Magnetization steps of spins 3/2 on a ring of 3 diamonds

All 9 sites have spin s = 3/2. H = Σ J Sᵢ·Sⱼ over 15 bonds:
J = 2 on 2–3, 5–6, 8–9
J = 1 on 1–2, 1–3, 1–8, 1–9, 2–4, 3–4, 4–5, 4–6, 5–7, 6–7, 7–8, 7–9
Bound the lowest energy E(S) of each total spin. With M the total Sᶻ, which M are provably the ground state's in H − hM?

Bounds on E(S) are rounded outwards (lower ones down, upper ones up). Gaps, steps and percentages come from the printed numbers.

The polarized state has E(27/2) = 12×2.25 + 3×4.5 = 40.5. A magnon Σ uᵢS⁻ᵢ lowers this by ε if εuᵢ = Σⱼ J sⱼ(uᵢ − uⱼ). Here Σⱼ J sⱼ is 6 on every site, which leads to ε(ε − 9)⁴(ε² − 9ε + 27/2)² = 0. The largest ε is 9 (4-fold). With each spin split into 2s spins 1/2, magnons are bosons whose hard cores and SᶻSᶻ repulsion (J > 0) only raise the energy, so E(27/2 − k) ≥ 40.5 − 9k, and ε is the saturation field. A mode with this ε has u = 1 on {2} and −1 on {3}, and 0 elsewhere. Others live on {5,6} and {8,9}. No bond joins these sets, so the bound is attained for k ≤ 3, and M jumps by at least 3 at h = 9.

For S = 9/2, split H − 3M into solvable pieces, whose minima add up to a lower bound. S(A) sums the spins on the sites A. M′ is a piece's own M:
  0.5 S(1,2,3)² − 1.5M′ is least at spin 1/2: 0.5×0.75 − 1.5×(1/2) = −0.375; likewise S(1,8,9)², S(2,3,4)², S(4,5,6)², S(5,6,7)² and S(7,8,9)²
Bonds in several pieces get their full J: 2×1 = 2 on 2–3 (and bonds equivalent by symmetry). The pieces' fields total 2×1.5 = 3 on every site. Subtract the squares' s(s+1) terms, 33.75. The sum is −6×0.375 − 33.75 = −36, so at M = S, E(S) ≥ −36 + 3S.

A moment bound minimizes ⟨H⟩ requiring only ⟨O†O⟩ ≥ 0 for spin polynomials O of a given degree (at degree 3, scalars and vectors on connected sites), and that S² acts as S(S+1) in the moments used. From degree 2 it also uses two facts about a sector's lowest state: ⟨[H, Sᵢ·Sⱼ×Sₖ]⟩ = 0, and ⟨[O, [H, O]]⟩ ≥ 0 for O = Σ c Sᵢ·Sⱼ. At S = 9/2 the sizes are 5 (<0.1 s), 52 (<0.1 s) and 192 (0.1 s) moments. Certified bounds on E(S), with the pieces retuned for each S:
S | multiplets | magnons ≥ | pieces ≥ | degree 1 ≥ | degree 2 ≥ | degree 3 ≥ | trial ≤
25/2 | 8 | 31.500 | 31.500 | 22.499 | 30.833 | 31.309 | 31.500
23/2 | 36 | 22.500 | 22.500 | 14.166 | 21.833 | 22.288 | 22.500
21/2 | 120 | 13.500 | 13.500 | 6.499 | 13.499 | 13.499 | 13.500
19/2 | 321 | 4.500 | 6.500 | −0.501 | 5.833 | 5.833 | 6.501
17/2 | 720 | −4.500 | −0.500 | −6.834 | −1.167 | −1.167 | −0.499
15/2 | 1392 | −13.500 | −7.500 | −12.501 | −7.501 | −7.501 | −7.499
13/2 | 2352 | −22.500 | −12.500 | −17.501 | −13.167 | −13.165 | −12.499
11/2 | 3501 | −31.500 | −17.500 | −21.834 | −18.167 | −18.150 | −17.499
9/2 | 4600 | −40.500 | −22.500 | −25.501 | −22.501 | −22.501 | −22.499
7/2 | 5300 | −49.500 | −25.500 | −28.501 | −25.151 | −25.088 | −24.499
5/2 | 5256 | −58.500 | −28.500 | −30.834 | −27.061 | −26.985 | −26.418
3/2 | 4269 | −67.500 | −31.500 | −32.501 | −28.257 | −28.204 | −28.196
1/2 | 2400 | −76.500 | −31.500 | −33.501 | −28.758 | −28.676 | −27.990

Relative to the spectrum's width, about 40.5 + 28.196 = 68.696, the worst gaps to the trial energies are 71% for magnons (at S = 1/2), 5.1% for pieces (at S = 1/2), 13% for degree 1 (at S = 25/2), 1.1% for degree 2 (at S = 1/2) and 1.0% for degree 3 (at S = 1/2).

M = S is lowest wherever its trial energy − hS is below the lower bound − hS′ of every other spin S′. That proves these steps below saturation:
  M = 3/2 between h = −28.196 + 28.676 = 0.48 and −26.985 + 28.196 = 1.211
  M = 9/2 between h = −22.499 + 25.088 = 2.589 and −17.5 + 22.499 = 4.999
  M = 15/2 between h = −7.499 + 12.5 = 5.001 and −0.5 + 7.499 = 6.999
  M = 21/2 between h = 13.5 − 6.5 = 7 and 22.5 − 13.5 = 9
The widest of these, at 1/3 of the full M, spans 27% of the saturation field. The table leaves M = 1/2, 5/2, 7/2, 11/2, 13/2, 17/2 and 19/2 undecided.